Which orbitals give the best lower bound from a few operators: some out-of-plane π and unpaired electrons of Ti(CO)H

Ti(CO)H, bent to 120°. Bond lengths in Å: C–O 1.15. We keep 3 electrons in 3 atom-centred combinations of ROHF/def2-SVP orbitals of the doublet, and freeze the other 34. They are 1 = d(Ti), 2 = p(C), 3 = p(O).

Let a_p and b_p remove an up and a down electron from orbital p, and E_pq = a_p†a_q + b_p†b_q. Then H = Σ h_pq E_pq + ½ Σ (pq|rs) (E_pq E_rs − δ_qr E_ps) is defined by these rounded integrals, with h_pq = h_qp and (pq|rs) = (qp|rs) = (rs|pq). Any others are set to zero. That can drop small repulsion integrals. With that and the rounding, this H is only a model of the active space. Energies are in millihartree.
h11 = −742, h22 = −1023, h33 = −1357, h12 = −57, h13 = 11, h23 = −184
(11|11) = 649, (11|22) = 259, (11|33) = 170, (22|22) = 646, (22|33) = 392, (33|33) = 830
(12|12) = 2, (23|23) = 7
(11|12) = −12, (11|13) = 3, (11|23) = −6, (22|13) = −2, (22|23) = −4, (33|12) = −4, (33|13) = 5, (33|23) = −12

E₀ is the lowest energy of this finite-basis H for 3 electrons with total spin 1/2. ⟨H⟩ is linear in the moments γ_pq = ⟨E_pq⟩ and Γ(pq|rs) = ⟨E_pq E_rs⟩ − δ_qr γ_ps, the spin-free one- and two-electron reduced density matrices (RDMs). As H is real, we can take the state to be real, with γ_pq = γ_qp and Γ(pq|rs) = Γ(rs|pq) = Γ(qp|sr). Minimizing ⟨H⟩ over all values of the moments that meet a chosen set of necessary conditions is a semidefinite program, and gives a lower bound (the variational 2-RDM method, or bootstrap).

Our operators are the excitations E_pq, the triplet excitations M_pq = √6 b_p†a_q, the singlet pairs S_pq = b_q a_p + b_p a_q, the triplet pairs T_pq = √6 a_q a_p, the hole pairs S† and T†, and c_p = √2 a_p and c†. The square roots only clear fractions. Averaging a state over all directions of its spin leaves γ and Γ unchanged, so we always do so, for trial states too. Then γ and Γ determine the averages of our operators' products. Normal ordering gives
⟨E_pq†E_rs⟩ = δ_pr γ_qs + Γ(qp|rs)
⟨M_pq†M_rs⟩ = 3δ_pr γ_qs − Γ(qp|rs) − 2Γ(qs|rp)
⟨S_pq†S_rs⟩ = Γ(pr|qs) + Γ(ps|qr)
⟨c_p†c_q⟩ = γ_pq
For holes, add 2δ_pq w_rs + 2δ_rs w_pq − δ_ps w_rq − δ_rq w_ps to each Γ(pq|rs), where w = δ − γ.

The N-representability conditions that we impose are:
- Sum rules, two for the number of electrons and one for the total spin: Σ γ_pp = 3, Σ_r Γ(pq|rr) = 2γ_pq and Σ Γ(pq|qp) = 0.
- Box bounds: 0 ≤ γ_pp ≤ 2, 0 ≤ Γ(pp|qq) ≤ 4, and any other γ is within ±1 and Γ within ±2.
- ⟨A†A⟩ ≥ 0 for each single operator A above.
- The square O†O has ⟨O†O⟩ ≥ 0 for every real combination O of the operators in a chosen basis, so that their moment matrix ⟨A†B⟩ is positive semidefinite. It has a block for each type of operator, and the constant 1 counts as type E. Complete blocks give the P (S, T), Q (S†, T†) and G (E, M) conditions.

This H is small enough to diagonalize, so we do that first. To make a trial state, we take the main kets of the exact lowest state, and optimize and round their amplitudes. This trial state, which we don't normalize, gives an upper bound. In its kets, pq creates the singlet pair a_p†b_q† + a_q†b_p†, pp creates a_p†b_p†, and a lone p creates a_p†.
ψ = 100|33 1⟩ + 82|23 1⟩ + 31|22 1⟩ + 21|33 2⟩ − 15|22 3⟩ − 6|11 3⟩ − 2|11 2⟩
Its energy is U ≈ −2626.287, and its correlation energy, counted from the determinant of its most occupied natural orbitals, is 22. The orbitals hold 0.98, 0.65 and 1.38 electrons, each rounded separately. By the gap we mean U minus the lower bound, and by a gain or loss a rise or fall of the lower bound. We also solve with complete blocks beforehand, and use that bound and E₀ to judge our progress and decide when to stop.

We start with an empty basis. The bound is then −2990.

A complete block is the same condition in any orbitals, but a few operators are not, and nor are the box bounds. We add up to 15 operators in these orbitals, and then start again in localized orbitals that span the same space. To set that budget, we made a first run in each set of orbitals, not shown here. Each could go past 14 operators while its gap was still large, but had to stop once it had 26 or more. They added 15 and 16 respectively. We took the smallest number, but at least 14. At each step we look for single operators or small groups that would rule out the current minimizer, and shortlist them, mainly by cheap estimates that use ψ. We try each candidate by solving again, and keep the one that raises the bound most per operator. Those that we show or work through are picked afterwards: the winner, and a sample that favours large gains and violations. Choices are made before rounding, and ties or very near ties are broken arbitrarily. Gains, losses and computed bounds follow from the rounded gaps, so a very small gain or loss shows as zero. Moments, matrix entries, weights and other diagnostics are each rounded from unrounded values, so they can disagree in the last digits, or show as zero when small. Numbers are computed in floating point unless they are called proved. Proved bounds are rounded outwards, and the windows between them come from the printed numbers, as do percentages. By the minimizer we mean the optimal moments, taken near their analytic centre if they aren't unique.

In tables, O combines the new operators, and perhaps some already in the basis, so that its square has a negative average at the minimizer.

Step 1. The gap is 364. We try 22 candidates, and show 6.
The off-diagonal moments that lower the minimizer's energy most, relative to ψ, are γ12 = 1 (0.15 in ψ; coefficient −114 in ⟨H⟩, counting every term with this moment), γ23 = 1 (0.87 in ψ; coefficient −368 in ⟨H⟩), Γ(11|12) = 2 (0.02 in ψ; coefficient −24 in ⟨H⟩) and Γ(23|33) = 2 (0.67 in ψ; coefficient −24 in ⟨H⟩).
add | O | ⟨O†O⟩ | in ψ | gain
E11, E12 | E11 − E12 | −4.0 | 1.0 | 40
E32, E33 | E32 − 0.8 E33 | −4.2 | 0.12 | 37
M21, M22 | M21 − 0.9 M22 | −13 | 2.8 | 20
M21, M22, M23 | M21 − M22 + M23 | −44 | 1.3 | 53
S11, S12 | S11 − 0.9 S12 | −6.4 | 0.17 | 48
c1, c2, c3 | c1 − c2 + c3 | −3.0 | 0.84 | 68
We keep S11 and S12.

The dual solution is a certificate: it writes ⟨H⟩ as the bound plus nonnegative terms, such as weighted squares. A term's slack is its value in ψ, so the slacks add up to the gap and show where the bound, or ψ, falls short. In a tight certificate, an operator's square can therefore have a large weight only if the operator nearly annihilates ψ. A certificate's split into squares isn't unique, so squares that we quote in different places can come from different splits.

Step 2. The gap is 316. We try 22 candidates, and show 6.
add | O | ⟨O†O⟩ | in ψ | gain
E32, E33 | E32 − 0.8 E33 | −4.2 | 0.12 | 37
M23, M33 | M23 + 0.9 M33 | −6.4 | 0.18 | 19
S22 | S11 + S22 | −8.0 | 0.22 | 4
S11†, S12† | S11† + 0.8 S12† | −2.5 | 0.12 | 64
S11†, S22†, S23† | S22† + 0.8 S23† + 0.6 S11† | −14 | 0.3 | 16
c1, c2, c3 | c1 − c2 + c3 | −3.0 | 0.84 | 68
We keep S11† and S12†. To see why S11† and S12† go together, note that S11†|33 2⟩ = −2 S12†|33 1⟩. These kets have amplitudes 21 and 100 in ψ, so they cancel in S11† + 0.42 S12†. Its square averages to 0.0039 in ψ, against 0.11 for S11† alone. The new certificate has S12† in the square of S11† + 0.54 S12†, with weight 53, and its cross terms with S12† supply all of the coefficient −114 of γ12 in ⟨H⟩.

Step 3. The gap is 251.5. We try 22 candidates, and show 6.
Slack in each block or other part of the certificate, leaving out any that rounds to zero: box bounds 175, single operators 75, S 1, S† 1.
Terms with most slack, taking at most one from each block: 388(1 − γ23) has 51; the square of S22† with weight 14 has 23; 23(1 + γ13) has 22.
Off the diagonal, the energy is lowered most by γ12 = 0.76 (0.15 in ψ; coefficient −114 in ⟨H⟩), γ23 = 1 (0.87 in ψ; coefficient −368 in ⟨H⟩), Γ(23|33) = 2 (0.67 in ψ; coefficient −24 in ⟨H⟩) and γ13 = −1 (−0.06 in ψ; coefficient 22 in ⟨H⟩).
add | O | ⟨O†O⟩ | in ψ | gain
E11, E13 | E11 + E13 | −3.9 | 1.6 | 19.6
E32, E33 | E32 − 0.8 E33 | −4.0 | 0.12 | 37.1
M23, M33 | M23 + 0.9 M33 | −6.6 | 0.18 | 19.5
S13 | S11 + 0.9 S13 | −6.3 | 0.66 | 20.0
S13, S22, S33 | S33 + 0.8 S22 + 0.7 S13 | −11 | 2.9 | 66.8
c1, c2, c3 | c1 + c3 − 0.9 c2 | −2.4 | 0.92 | 50.6
We keep S13, S22 and S33. The new certificate has S33 in the square of S33 + 0.81 S13 + 0.4 S22, with weight 4.3, and its cross terms with S33 supply all of the coefficient 7 of Γ(23|23) in ⟨H⟩.

Step 4. The gap is 184.7. We try 22 candidates.
Slack by part: box bounds 91, single operators 72, S 20, S† 2.
Terms with most slack: 386(1 − γ23) has 51; the square of T12 with weight 27 has 25.
Off the diagonal, the energy is lowered most by γ12 = 0.82 (0.15 in ψ; coefficient −114 in ⟨H⟩), γ23 = 1 (0.87 in ψ; coefficient −368 in ⟨H⟩), Γ(23|33) = 2 (0.67 in ψ; coefficient −24 in ⟨H⟩) and γ13 = −1 (−0.06 in ψ; coefficient 22 in ⟨H⟩).
As a check, we then solve for each operator not yet in block S, with these gains: S23 → 29.7.
And for each not yet in block S†: S13† → 8.4; S22† → 22.2; S23† → 0.0; S33† → 0.1.
The best of these is also the best of our candidates. We keep S23, which takes a singlet pair from p(C) and p(O). The operator S23 − 0.7 S33 takes an electron from the antibonding combination of p(C) and p(O), φ2 − 0.7φ3 (where φ_p is orbital p), which holds only 0.07 electrons. So its square averages to only 0.049 in ψ, against 1.1 for S23 alone. The new certificate has S23 in the square of S23 − 0.55 S33 + 0.09 S22, with weight 6.2, and its cross terms with S23 supply −14 of the coefficient −24 of Γ(23|33) in ⟨H⟩.

Step 5. The gap is 155.0. We try 22 candidates, and show 9.
(a) The minimizer has γ12 = 0.84 (0.15 in ψ; coefficient −114 in ⟨H⟩), γ22 = 1.00 (0.65 in ψ), γ11 = 0.84, Γ(11|22) = 0.80, Γ(12|21) = 0.80, Γ(12|22) = −0.04 and Γ(22|22) = 0.00. For O = S22† + 0.6 S12†,
⟨O†O⟩ = [4 − 4γ22 + 2Γ(22|22)] + 0.36[2 − γ11 − γ22 + Γ(11|22) + Γ(12|21)] + 1.2[2Γ(12|22) − 2γ12] = 0.00 + 0.63 − 2.11 = −1.48, against 1.6 in ψ.
Adding S22† gains 23.6.
(b) The minimizer has Γ(23|32) = −1.00 (0.51 in ψ; coefficient 7 in ⟨H⟩) and γ23 = 1. For O = E32 − 0.6,
⟨O†O⟩ = [γ22 + Γ(23|32)] + 0.36 − 1.2γ23 = 0.00 + 0.36 − 1.20 = −0.84, against 0.47 in ψ.
Adding the constant and E32 would constrain γ23, whose box-bound term has slack 51. They gain 13.6.
(c) The minimizer has γ13 = −1 (−0.06 in ψ; coefficient 22 in ⟨H⟩) and γ33 = 1.16. For O = c1 − 0.9 c2 + 0.9 c3,
⟨O†O⟩ = γ11 + 0.81γ22 + 0.81γ33 − 1.8γ12 + 1.8γ13 − 1.62γ23 = 0.84 + 0.81 + 0.94 − 1.51 − 1.80 − 1.62 = −2.34, against 0.83 in ψ.
Adding c1, c2 and c3 would constrain γ23 and γ13, whose box-bound terms have slack 51 + 13 = 64. They gain 22.8.
Gains from other candidates: E11 and E23 → 33.8; E11, E23 and E32 → 70.7; E13 and E23 → 12.2; S13†, S22† and S23† → 89.2; S22†, S23† and S33† → 122.1; T12 and T13 → 98.3.
We keep T12 and T13. The operator T13 − 1.5 T12 takes an electron from the antibonding combination of p(O) and p(C), φ3 − 1.5φ2, which holds only 0.07 electrons. So its square averages to only 0.21 in ψ, against 2.0 for T13 alone. The new certificate has T13 in the square of T12 − 0.66 T13, with weight 75.

Steps 6 to 9, showing only what we keep:
step | gap | add | O | ⟨O†O⟩ | in ψ | gain
6 | 56.7 | T23 | T23 − 0.9 T12 | −3.8 | 0.35 | 23.0
7 | 33.7 | S23†, S33† | S33† + 0.4 S23† | −0.28 | 0.001 | 19.4
8 | 14.25 | S22† | S22† + S23† + 0.4 S12† | −0.52 | 0.10 | 10.50
9 | 3.75 | S13† | S13† + 0.4 S12† | −0.11 | 0.072 | 2.36

With 15 operators added, the bound is −2627.674 and the gap is 1.387.

The sum-of-squares certificate for the conditions that we chose, rounded to rational numbers and verified in exact arithmetic, proves E₀ ≥ −2627.675. These are some of its main squares:
weight | operator | slack
187 | S33† + 0.19 S23† − 0.16 S22† + 0.04 S13† + … | 0.01
80 | S23† + 0.84 S22† − 0.14 S13† − 0.09 S11† + … | 0.23
68 | S23 − 0.88 S22 − 0.54 S33 + 0.15 S12 + … | 0.11
Note that S33†|22 1⟩ = −S23†|23 1⟩. These kets have amplitudes 31 and 82 in ψ, so they cancel in S33† + 0.38 S23†. Its square averages to 0.0001 in ψ, against 0.15 for S33† alone.

With the trial state, we have proved −2627.675 ≤ E₀ ≤ −2626.286, a window of 1.389, or 6.3% of ψ's correlation energy. Our earlier diagonalization gave E₀ ≈ −2626.455, so the lower bound is off by 1.220 and the upper by 0.169.

Now take localized orbitals. In terms of the first set of orbitals χ, they are:
1 = π(C–O) ≈ 0.53χ2 + 0.85χ3
2 = d(Ti) ≈ 0.98χ1 + 0.13χ2 − 0.12χ3
3 = π*(C–O) ≈ −0.18χ1 + 0.84χ2 − 0.52χ3
The integrals are rounded afresh, so E₀ may change a little:
h11 = −1429, h22 = −768, h33 = −925, h12 = 16, h13 = 68, h23 = −90
(11|11) = 624, (11|22) = 201, (11|33) = 519, (22|22) = 614, (22|33) = 266, (33|33) = 556
(12|12) = 7, (13|13) = 140, (23|23) = 28
(11|12) = −34, (11|13) = −103, (11|23) = 59, (22|12) = 18, (22|13) = 33, (22|23) = −78, (33|12) = −6, (33|13) = 20, (33|23) = 52
(12|13) = 28, (12|23) = −5, (13|23) = −5

As before, we first diagonalize H, solve with complete blocks, and make a trial state:
ψ = 50|11 2⟩ − 7|33 2⟩ + 2|22 3⟩ + |13 2⟩ − |22 1⟩ − |23 1⟩
Its energy is U ≈ −2627.869, and its correlation energy, counted from its first ket, is 21. The orbitals hold 1.96, 1.00 and 0.04 electrons.

With the same starting basis, the bound is −4813.

Step 1. The gap is 2185. We try 22 candidates, and show 9.
Off the diagonal, the energy is lowered most by Γ(11|13) = 2 (0.06 in ψ; coefficient −206 in ⟨H⟩), Γ(22|23) = 2 (0.01 in ψ; coefficient −156 in ⟨H⟩) and Γ(13|13) = −2 (−0.27 in ψ; coefficient 140 in ⟨H⟩).
add | O | ⟨O†O⟩ | in ψ | gain
E13, E31 | E13 + 0.6 E31 | −1.7 | 0.42 | 246
E22, E32 | E22 − E32 | −2.0 | 2.0 | 260
M11, M12 | M11 + M12 | −18 | 0.1 | 120
M11, M12, M32 | M11 + 0.9 M12 − 0.5 M32 | −23 | 0.9 | 394
M11, M13 | M11 + M13 | −18 | 0.1 | 704
S11, S33 | S33 + 0.6 S11 | −3.4 | 0.83 | 256
S22, S23 | S22 − S23 | −8.0 | 0.01 | 520
S11†, S12†, S13† | S11† − 0.8 S12† − 0.8 S13† | −23 | 0.1 | 992
S11†, S13† | S11† − S13† | −12 | 0.1 | 704
We keep M11 and M13. Since M13 takes an electron from the nearly empty π*(C–O), it nearly annihilates ψ, and its square averages to only 0.12 there. The new certificate has M13 in the square of M13 + 0.83 M11, with weight 55.

Step 2. The gap is 1481. We try 22 candidates, and show 8.
Terms with most slack: 252(2 − Γ(22|23)) has 502; 140(2 + Γ(13|13)) has 242; 56(2 + Γ(12|31)) has 112.
(a) The minimizer has Γ(22|23) = 2 (0.01 in ψ; coefficient −156 in ⟨H⟩) and Γ(12|22) = −2 (0.02 in ψ; coefficient 36 in ⟨H⟩). For A = M23, B = M22 and C = M21,
⟨A†A⟩ = 3γ33 − 2Γ(22|33) − Γ(23|32) = 0
⟨A†B⟩ = 3γ23 − 3Γ(22|23) = −9, ⟨B†B⟩ = 3γ22 − 3Γ(22|22) = 3
⟨A†C⟩ = 3γ13 − Γ(12|23) − 2Γ(13|22) = 3, ⟨B†C⟩ = 3γ12 − 3Γ(12|22) = 3, ⟨C†C⟩ = 3γ11 − 2Γ(11|22) − Γ(12|21) = 3
So O = A + 0.9B − 0.5C has ⟨O†O⟩ = −19, against 3.2 in ψ.
Adding M21, M22 and M23 would constrain Γ(22|23), Γ(12|31), Γ(12|13), Γ(11|12) and 8 more, whose box-bound terms have slack 502 + 112 + 110 + 107 + 209 = 1040. They gain 617, and separately they gain 205, 14 and 172.
(b) The minimizer has Γ(11|12) = 2 (0.02 in ψ; coefficient −68 in ⟨H⟩), γ12 = −1 (0.02 in ψ; coefficient 32 in ⟨H⟩), γ11 = 2, γ22 = 1, Γ(11|11) = 2, Γ(11|22) = 2 and Γ(12|21) = −1. For O = M11 + M12,
⟨O†O⟩ = [3γ11 − 3Γ(11|11)] + [3γ22 − 2Γ(11|22) − Γ(12|21)] + 2[3γ12 − 3Γ(11|12)] = 0.00 + 0.00 − 18.00 = −18.00, against 0.1 in ψ.
Adding M12 would constrain Γ(12|31), Γ(11|12), Γ(11|23), γ23 and γ12, whose box-bound terms have slack 112 + 107 + 44 + 12 + 4 = 279. It gains 286.
(c) The minimizer has Γ(22|23) = 2 (0.01 in ψ; coefficient −156 in ⟨H⟩), Γ(22|22) = 0 and Γ(23|32) = 0. For O = E22 − E32,
⟨O†O⟩ = [γ22 + Γ(22|22)] + [γ22 + Γ(23|32)] − 2Γ(22|23) = 1.00 + 1.00 − 4.00 = −2.00, against 2.0 in ψ.
Adding E22 and E32 would constrain Γ(22|23), whose box-bound term has slack 502. They gain 260.
Gains from other candidates: M23 → 172; M23 and M33 → 252; M31 → 233; S22 and S23 → 520; S11† and S12† → 120.
We keep M12, which moves an electron from d(Ti) to π(C–O) and flips its spin. Since M12 puts an electron into the nearly full π(C–O), it nearly annihilates ψ, and its square averages to only 0.073 there. The new certificate has M12 in the square of M12 − 0.4 M13 + 0.25 M11, with weight 70, and its cross terms with M12 supply 112 of the coefficient 118 of Γ(11|23) in ⟨H⟩.

Step 3. The gap is 1195. We try 22 candidates, and show 8.
(a) The minimizer has Γ(12|32) = 2 (0.00 in ψ; coefficient −10 in ⟨H⟩), γ22 = 1, γ33 = 1, Γ(11|22) = 1, Γ(12|21) = 0, Γ(22|33) = 1 and Γ(23|32) = 1. For O = M23 + 0.9 M12,
⟨O†O⟩ = [3γ33 − 2Γ(22|33) − Γ(23|32)] + 0.81[3γ22 − 2Γ(11|22) − Γ(12|21)] − 5.4Γ(12|32) = 0.00 + 0.81 − 10.80 = −9.99, against 0.1 in ψ.
Adding M23 would constrain Γ(12|33), Γ(13|32) and Γ(12|32), whose box-bound terms have slack 96 + 20 + 20 = 136. It gains 107.
(b) The minimizer has Γ(12|13) = −2 (−0.04 in ψ; coefficient 56 in ⟨H⟩), γ11 = 1, Γ(11|33) = 1 and Γ(13|31) = −1. For O = M12 − 0.9 M31,
⟨O†O⟩ = [3γ22 − 2Γ(11|22) − Γ(12|21)] + 0.81[3γ11 − 2Γ(11|33) − Γ(13|31)] + 5.4Γ(12|13) = 1.00 + 1.62 − 10.80 = −8.18, against 4.6 in ψ.
Adding M31 would constrain Γ(13|13) and Γ(12|13), whose box-bound terms have slack 242 + 110 = 352. It gains 274.
(c) The minimizer has Γ(23|33) = −2 (0.01 in ψ; coefficient 104 in ⟨H⟩) and Γ(33|33) = 0. For O = S33 + 0.8 S23,
⟨O†O⟩ = 2Γ(33|33) + 0.64[Γ(22|33) + Γ(23|32)] + 3.2Γ(23|33) = 0.00 + 1.28 − 6.40 = −5.12, against 0.11 in ψ.
Adding S23 and S33 would constrain Γ(23|33), whose box-bound term has slack 197. They gain 156.
Gains from other candidates: E13 and E31 → 211; M21 → 98; M22 → 62; S22 and S23 → 363; S11†, S22† and S33† → 311.
We keep M31, which moves an electron from π(C–O) to π*(C–O) and flips its spin.

Steps 4 to 11, showing only what we keep:
step | gap | add | O | ⟨O†O⟩ | in ψ | gain
4 | 921 | M22, M32 | M32 + 0.8 M13 + 0.7 M22 | −17 | 4.4 | 461
5 | 460 | M23 | M12 + M23 | −12 | 0.1 | 138
6 | 322 | M33 | M33 − 0.7 M32 | −4.7 | 1.4 | 121
7 | 201.4 | M21 | M12 − 0.9 M21 | −9.0 | 2.4 | 60.4
8 | 141.0 | S22, S23 | S22 − 0.7 S23 | −1.3 | <0.01 | 90.7
9 | 50.3 | S11†, S13† | S11† − S13† | −1.1 | 0.05 | 34.8
10 | 15.51 | S33† | S11† + 0.2 S33† | −0.13 | 0.020 | 6.04
11 | 9.47 | S12† | S11† − 0.7 S12† + 0.2 S33† | −0.085 | 0.031 | 3.02

With 15 operators added, the bound is −2634.32 and the gap is 6.45.

The sum-of-squares certificate for the conditions that we chose, rounded to rational numbers and verified in exact arithmetic, proves E₀ ≥ −2634.32. These are some of its main squares:
weight | operator | slack
244 | S13† − 0.21 S11† + 0.16 S12† | 0.1
116 | M13 − 0.16 M31 + 0.16 M12 + 0.13 M23 + … | 0.7
41 | S11† − 0.27 S12† + 0.17 S33† | 0.5
Note that M13|33 2⟩ = −M31|11 2⟩. These kets have amplitudes −7 and 50 in ψ, so they cancel in M13 − 0.14 M31. Its square averages to 0.0059 in ψ, against 0.12 for M13 alone.

With the trial state, we have proved −2634.32 ≤ E₀ ≤ −2627.86, a window of 6.46, or 31% of ψ's correlation energy. Our earlier diagonalization gave E₀ ≈ −2627.97, so the lower bound is off by 6.35 and the upper by 0.11.

Each set of orbitals has its own trial state, and complete blocks would leave them gaps of 0.289 and 0.227. So to compare them, we give how far each gap is above that:
operators added, at most | atom-centred orbitals | localized orbitals
0 | 364 | 2185
3 | 316 | 1195
6 | 251.2 | 460
9 | 154.7 | 140.8
12 | 33.4 | 50.1
15 | 1.098 | 6.22